Delsarte–Yudin and Cohn–Woo three-point bounds for 39 particles on the sphere S¹¹ with the Gaussian core exp(−1.2r²)

N = 39 classical particles lie on the unit sphere in ℝ¹², and r is the chord between two. The energy E sums exp(−1.2r²) over all 741 pairs, and E₀ is its minimum.

Bounds are rounded outwards (lower ones down, upper ones up). The percentages that pairs and triples leave or close come from the printed bounds.

With t = x·y = 1 − r²/2, a pair has f(t) = exp(2.4t − 2.4). The zonal polynomials of S¹¹ are P₁ = t, P₂ = (12t² − 1)/11, P₃ = (14t³ − 3t)/11, P₄ = (224t⁴ − 84t² + 3)/143, … By the addition theorem, each structure factor S_k = 1 + (2/39) Σ_pairs P_k(t) is a sum of squares. For h = Σ c_k P_k,
E = 760.5 c₀ − 19.5 h(1) + Σ_pairs (f − h) + 19.5 Σ_(k≥1) c_k S_k,
so E₀ ≥ 760.5 c₀ − 19.5 h(1) if h ≤ f and c₁, c₂, … ≥ 0.

Where should h touch f? The uniform moments are ⟨t^j⟩ = 0, 1/12, 0, 1/56, … If S₁ to S_m vanished, a particle's 38 partners would have Σ t^j = 39⟨t^j⟩ − 1 = −1, 9/4, −1, −17/56, … up to j = m. Rule m, the Gauss or Radau quadrature for these sums, puts w partners at each root t of a polynomial. As f's derivatives are nonnegative, its Hermite interpolant there is an h ≤ f. Each has c_k ≥ 0, and proves E₀ ≥ 19.5 Σ w f. The last column is the rule's own 1 + Σ w P_(m+1)(t), which no real configuration can make negative. All entries are calculated from the unrounded t and w.
m | polynomial | t (w) | f(t) | lower bound | S_(m+1)
1 | 38t + 1 | −1/38 (38) | 0.08517 | 63.10 | −2.4
2 | (t + 1)(148t − 5) | −1 (2.21), 0.034 (35.79) | 0.008230, 0.09838 | 69.01 | −1.5
3 | 104t² + 44t − 5 | −0.516 (7.45), 0.093 (30.55) | 0.02628, 0.1134 | 71.398 | 1.3
At m = 4, the rule has a root outside (−1, 1). Rule 3 has S₅ = 1.5, S₆ = 0.80, S₇ = 0.86, S₈ = 1.1, S₉ = 1.0, and nothing negative up to k = 16, so by duality those degrees add nothing.

For an explicit h of degree 3, round the nodes to −0.5, −0.5, 0.1, 0.1 (doubled where h is tangent). Calculated unrounded and shown to 6 decimals, f's divided differences are
order 0: 0.027324, 0.027324, 0.115325, 0.115325
order 1: 0.065577, 0.146669, 0.27678
order 2: 0.135153, 0.216852
order 3: 0.136165
h = 0.027324 + 0.065577(t + 0.5) + 0.135153(t + 0.5)² + 0.136165(t + 0.5)²(t − 0.1)
= 0.090496 + 0.221155t + 0.257702t² + 0.136165t³
= 0.111972 + 0.250333 P₁ + 0.236226 P₂ + 0.106986 P₃.
Here f − h = (t + 0.5)²(t − 0.1)² f⁽⁴⁾(ξ)/24 ≥ 0, h(1) = 0.70552 and E₀ ≥ 71.39.

Could real particles follow rule 3? Call its shells A, B. The polynomials ℓ_a = Σ ℓ_ak P_k that are 1 on shell a and 0 on the others are 0.1528 − 1.6411 P₁, 0.8472 + 1.6411 P₁. Sums of their products would be uniform averages, so a pair in shell c, at t, would carry 39 Σ ℓ_ak ℓ_bk P_k(t)/n_k − ℓ_a(1)δ_bc − ℓ_b(1)δ_ac triangles with the other sides a and b, where n_k = 1, 12 counts harmonics. The table uses the unrounded t and ℓ.
ab on c | Gram determinant | count
AA on A | −0.075 | −0.631
AB on A | 0.508 | 7.08
BB on A | 0.707 | 23.471
AA on B | 0.508 | 1.726
AB on B | 0.707 | 5.723
BB on B | 0.976 | 23.828
The count is negative for AA on A. About one particle, each of its B partners would see others at azimuthal cosines −0.529 (×5.723), 0.085 (×23.828), so (from the unrounded values) their structure factors on S¹⁰ would start 0, 0, 0.21, 1.32, 1.41, 0.79.

For three distinct particles x, y, z let u = x·y, v = x·z, p = y·z − uv and q = (1 − u²)(1 − v²). The zonal polynomials of the azimuths about x become Q₀ = 1, Q₁ = p, Q₂ = (11p² − q)/10, Q₃ = (13p³ − 3pq)/10, Q₄ = (65p⁴ − 26p²q + q²)/40, Q₅ = (17p⁵ − 10p³q + pq²)/8, … Averaged over triples, M_k[i, j] = 37⟨u^i v^j Q_k⟩ + ⟨u^(i+j) (1 − u²)^k⟩ is positive semidefinite, by the same addition theorem, and the Gram determinant requires q ≥ p². A semidefinite program adds this up to total degree D, and interval arithmetic verifies its bound.
D | moments | nearest shells t (w) with w > 0.06, uncertified | lower bound | seconds
6 | 22 | −0.51 (7.2), −0.02 (3.4), 0.1 (27.3) | 71.435 | 0.1
8 | 40 | −0.58 (5.1), −0.22 (4.5), 0.1 (28.2), 0.44 (0.2) | 71.578 | 0.2
10 | 66 | −0.59 (5.2), −0.34 (0.3), −0.002 (20.7), 0.18 (11.9) | 71.6037 | 0.5
12 | 101 | −0.59 (5.3), 0 (21.7), 0.19 (11) | 71.6049 | 3.2
14 | 146 | −0.59 (5.3), 0 (21.7), 0.19 (11) | no gain | 5.3
16 | 203 | −0.59 (5.3), 0 (21.7), 0.19 (11) | no gain | 20

The best of 1000 numerical descents has, numerically, 5 kinds of site (16 + 8 + 6 + 6 + 3), with t from −0.809 to 0.309. Its verified energy gives 71.6049 ≤ E₀ ≤ 71.6811. Random positions average 85.12, so the correlation energy (the amount that the upper bound saves) is 13.44. Pairs alone leave 2.1% of the correlation energy. Triples close 13.1% of that at D = 6, 63.6% at D = 8, 72.7% at D = 10, 73.1% at D = 12, 73.1% at D = 14 and 73.1% at D = 16, leaving 0.57%.

At D = 8 the gain over pairs (uncertified) falls to 60% without M₀, 19% without M₁ and 45% without M₂. It stays above 95% without any one of q ≥ p², M₃ and M₄. At D = 12, S₁ to S₅ are 0, 0, 0, 1.5, 1.3 in the relaxed optimum (where 0 means under 10⁻⁴) and 2.6×10⁻⁹, 0.0034, 0.00081, 1.6, 1.2 in the trial. On the trial, the certificate's slack comes from penalized triangles (45%), pairs off the contacts (18%), M₂ (18%), M₃ (16%) and smaller terms (3%).